How low can the lattice energy of rigid-ion LiAlO₂ be, over all crystal structures?

Ions are modelled as classical hard spheres with central point charges: Li⁺ of radius 0.75 Å, Al³⁺ of radius 0.55 Å and O²⁻ of radius 1.4 Å. Two ions that don't overlap have the energy Z_i Z_j/r, with r in Å, so the unit is e²/(4πε₀ Å), about 14.4 eV. The radii only define a model, which needn't reproduce a real compound. Bound E₀, the infimum of the Ewald energy per formula unit over all periodic arrangements with the composition LiAlO₂, at any density and with any cell.

Bounds are rounded outwards (lower ones down, upper ones up), and the separate crystals' energies up. Gaps come from the printed bounds, as does the final percentage saved, which is rounded up.

Onsager spreads each charge over its ion's surface. By Newton's theorem no pair energy changes, and the total with the self-energies Z²/(2R) is a nonnegative field energy. So E₀ ≥ −(1/0.75 + 9/0.55 + 8/1.4)/2 ≈ −(1.3333 + 16.3636 + 5.7143)/2 ≥ −11.71. Shells of like sign may overlap, since that only lowers their repulsion. So the cations' shells can grow by δ if the anions' shrink by δ. The best δ solves 1/(0.75 + δ)² + 9/(0.55 + δ)² = 8/(1.4 − δ)², and δ = 0.47 gives E₀ ≥ −(1/1.22 + 9/1.02 + 8/0.93)/2 ≈ −(0.8197 + 8.8235 + 8.6022)/2 ≥ −9.13.

The contact distances are Li–Li 1.5, Li–Al 1.3, Li–O 2.15, Al–Al 1.1, Al–O 1.95, O–O 2.8, and the radius ratios are 0.54 and 0.39. Each structure type (or its antitype) below has its free parameters tuned within a range and is shrunk until ions touch. Only the nearest shells are listed.
type | O around Li | O around Al | touching, to 0.5% | volume (Å³) | E, at most
α-NaFeO₂ (c/a = 5.49) | 6 at 2.15, 6 at 3.53 | 6 at 1.98, 6 at 3.43 | Li–O, O–O | 34.8 | −7.450
γ-LiFeO₂ (c/a = 1.91) | 6 at 2.15, 8 at 3.61 | 2 at 1.95, 4 at 2.15 | Li–O, Al–O | 37.9 | −7.274
chalcopyrite (c/a = 2.1) | 4 at 2.15, 4 at 3.71 | 4 at 1.95, 4 at 3.82 | Li–O, Al–O | 52.6 | −7.159
The first is R-3m (hexagonal axes) with a = 2.802 and c/a = 5.487, Li at (0, 0, 0), Al at (0, 0, 1/2), O at (0, 0, 0.241). Separate crystals, (1/2) Li₂O (fluorite type, −2.343 each) + (1/2) Al₂O₃ (corundum type, −12.395 each), give −7.369.
The α-NaFeO₂ type lies 1.68 above the better smearing bound. No shells overlap in it, so all of that is field energy.

More generally, replace each pair energy by a smooth h_ij(r) that is no larger beyond contact. If the matrix of Fourier transforms ĥ_ij(k) is positive semidefinite, the sum of h over all pairs and self-pairs is a sum of squares over k, so E₀ ≥ −[h_LiLi(0) + h_AlAl(0) + 2h_OO(0)]/2. A semidefinite program takes h_ij as a Gaussian-smoothed pair energy plus a polynomial in r² times a Gaussian, and interval arithmetic verifies it. Its dual is the relaxed optimum, a set of neighbour shells (uncertified, and counted only above 0.02 neighbours) that no crystal need have. Gaps are relative to the best lattice energy found.
method | O touching Li | O touching Al | h_LiLi(0), h_AlAl(0), h_OO(0) | lower bound | gap | seconds (per Gaussian width)
ionic radii | – | – | 1.333, 16.364, 2.857 | −11.71 | 57% | –
shifted radii | – | – | 0.820, 8.824, 4.301 | −9.13 | 23% | –
degree 3 | 3.01 | 8.55 | 0.691, 7.052, 4.266 | −8.138 | 9.2% | 1.3
degree 7 | 2.31 | 7.32 | 0.644, 6.649, 4.225 | −7.872 | 5.7% | 2.7
degree 15 | 2.25 | 7.17 | 0.639, 6.608, 4.221 | −7.845 | 5.3% | 5.9
degree 23 | 2.25 | 7.16 | 0.639, 6.607, 4.221 | −7.844 | 5.3% | 10
So −7.844 ≤ E₀ ≤ −7.450.

nearest shells | relaxed optimum | α-NaFeO₂ type
Li around Li | 9.38 at 3.39, 0.26 at 4.21 | 6 at 2.80, 6 at 4.85
Al around Li | 1.1 at 3.19, 5.55 at 5.25 | 6 at 3.03, 6 at 4.13
O around Li | 2.25 at 2.15, 3.16 at 3.67 | 6 at 2.15, 6 at 3.53
Al around Al | 11.9 at 2.99, 2.32 at 3.72 | 6 at 2.80, 6 at 4.85
O around Al | 7.16 at 1.95, 12.8 at 3.46 | 6 at 1.98, 6 at 3.43
O around O | 12.5 at 2.80, 9.36 at 4.18 | 9 at 2.80, 3 at 3.27
Without the hard cores between like charges, the bound falls to −8.140, and the optimum has O–O pairs at 2.43.

So forming LiAlO₂ from the separate crystals above can save at most 6.5% of their lattice energy.